Ground-state bootstrap of a soft mode with two components

On the whole of ℝ², with ħ = 1, H = ½(p_x² + p_y²) + V and
  V = (x² + y²) + 0.5(x² + y²)² − 0.5x²y² + 0.25x.
Bound the ground energy E₀ on both sides.

Bounds, including derived ones, are rounded outwards (lower ones down, upper ones up). Widths, growth factors and percentages come from the printed numbers, and keep two significant digits.

Expanded, V = 0.5x⁴ + 0.5x²y² + 0.5y⁴ + x² + y² + 0.25x. The ground state is invariant under y → −y. The partial derivatives of V are
  V_x = 2x³ + xy² + 2x + 0.25
  V_y = x²y + 2y³ + 2y
Stationarity, ⟨[H, O]⟩ = 0, gives
  O = xp_x: ⟨p_x²⟩ = 2⟨x⁴⟩ + ⟨x²y²⟩ + 2⟨x²⟩ + 0.25⟨x⟩
  O = yp_y: ⟨p_y²⟩ = ⟨x²y²⟩ + 2⟨y⁴⟩ + 2⟨y²⟩
  O = p_x: 2⟨x³⟩ + ⟨xy²⟩ + 2⟨x⟩ + 0.25 = 0
So E₀ = ⟨ε⟩, with ε = 1.5x⁴ + 1.5x²y² + 1.5y⁴ + 2x² + 2y² + 0.375x.

Every state has ⟨O†O⟩ ≥ 0, and the ground state also has ⟨O†[H, O]⟩ ≥ 0, as O cannot lower its energy. For O = ∂_x + W, with a polynomial W, these are ⟨P⟩ ≥ 0 and ⟨N⟩ ≥ 0, where
  P = xV_x + W² − W_x, N = ½V_xx − 2WV_x + 0.5|∇W|², and likewise in the other variables.

From below:
  O = ∂_x + 0.1 + 1.7x − 0.1x²: P₁ = 2.01x⁴ + x²y² − 0.34x³ + 4.87x² + 0.79x − 1.69
  O = ∂_y + 1.7y: P₂ = x²y² + 2y⁴ + 4.89y² − 1.7
  ε − 0.5P₁ − 0.5P₂ = 0.495x⁴ + 0.5x²y² + 0.5y⁴ + 0.17x³ − 0.435x² − 0.445y² − 0.02x + 1.695
This equals 1.53 + vᵀGv, where the positive pivots of G's Gaussian elimination show that it is a sum of squares:
  v = (y², x², x, 1), G = [0.5, 0.25, 0, −0.2225; 0.25, 0.495, 0.085, −0.24; 0, 0.085, 0.045, −0.01; −0.2225, −0.24, −0.01, 0.165], pivots ≈ 0.50, 0.37, 0.025, 0.0061
Hence E₀ ≥ 1.53.

From above:
  O = ∂_x + 2.1x: N₃ = −8.4x⁴ − 4.2x²y² − 5.4x² + 0.5y² − 1.05x + 3.205
  O = ∂_y + 2.1y: N₄ = −4.2x²y² − 8.4y⁴ + 0.5x² − 5.4y² + 3.205
  −ε − 0.26N₃ − 0.26N₄ + 0.03V_x = 0.684x⁴ + 0.684x²y² + 0.684y⁴ + 0.06x³ + 0.03xy² − 0.726x² − 0.726y² − 0.042x − 1.6591
This equals −1.93 + vᵀGv:
  v = (y², x², x, 1), G = [0.684, 0.342, 0.015, −0.363; 0.342, 0.684, 0.03, −0.37; 0.015, 0.03, 0.014, −0.021; −0.363, −0.37, −0.021, 0.2709], pivots ≈ 0.68, 0.51, 0.013, 0.0072
Hence E₀ ≤ 1.93.

Give weight 1 to x and y and weight 2 to each momentum. Both conditions, for all O up to a total weight, and stationarity, for products of two such O, form a semidefinite program in the moments. Its least and greatest ⟨H⟩ bound E₀, and its duals are checked exactly. The width between the bounds is relative to the zero-point energy, E₀ − min V ≈ 1.72.

constraints | free moments | lower | upper | width | seconds
⟨V⟩ with position moments only | 8 | −0.0156 | none | — | 0.02
weight 2, without ⟨O†[H, O]⟩ ≥ 0 | 7 | 1.56 | none | — | 0.02
weight 2 (8 operators) | 10 | 1.56 | 1.92 | 0.21 | 0.03
weight 3 (16 operators) | 20 | 1.70309 | 1.7123 | 0.0054 | 0.06
weight 4 (30 operators) | 30 | 1.7036013 | 1.703662 | 3.5×10⁻⁵ | 0.2
weight 5 (50 operators) | 48 | 1.70360269 | 1.70360271 | 1.2×10⁻⁸ | 0.7

Trial states give E₀ ≤ 1.70407 (Hartree product) and E₀ ≤ 1.70360270 (44 oscillator states a variable). The bootstrap's upper bound passes the first at weight 4.

With constraints left out at weight 4, each bound's distance from the opposite end of the best interval, [1.70360269, 1.70360270], grows by the factor in brackets:

restriction | lower | upper
momenta appear in no product | 1.7012 (×1700) | 1.92 (×3600)
no product of two momenta | 1.703591 (×8.4) | 1.703666 (×1.1)
no O above weight 2 mixes variables | 1.70277 (×590) | 1.7058 (×37)
⟨O†[H, O]⟩ ≥ 0 only to weight 3, stationarity kept | 1.70311 (×350) | 1.7123 (×150)
no O of weight 4 acts on x | 1.70331 (×210) | 1.7086 (×84)

The same constraints bound other means. The further columns are uncertified.

mean of | certified at weight 4 | a loose optimum at weight 2, without ⟨O†[H, O]⟩ ≥ 0 | Hartree product state
x | [−0.06736, −0.06732] | −0.062 | −0.067
x² | [0.26333, 0.26341] | 0.30 | 0.26
y² | [0.25932, 0.25940] | 0.29 | 0.26
x²y² | [0.06647, 0.06658] | 0.087 | 0.068
x⁴ | [0.19725, 0.19739] | 0.093 | 0.20
p_x² | [0.97100, 0.97111] | 0.85 | 0.97

The covariance of x² and y² is in [−0.00186, −0.00170], so they are anticorrelated. The variance of y is at least 0.259, so the dipole sum rule makes its polarizability at least 4 × 0.259² ≥ 0.268. A Gaussian with variances 0.26 and 0.26, centred at (−0.07, 0), gives E₀ ≤ 1.71001, above the best upper bound by 0.37% of the zero-point energy.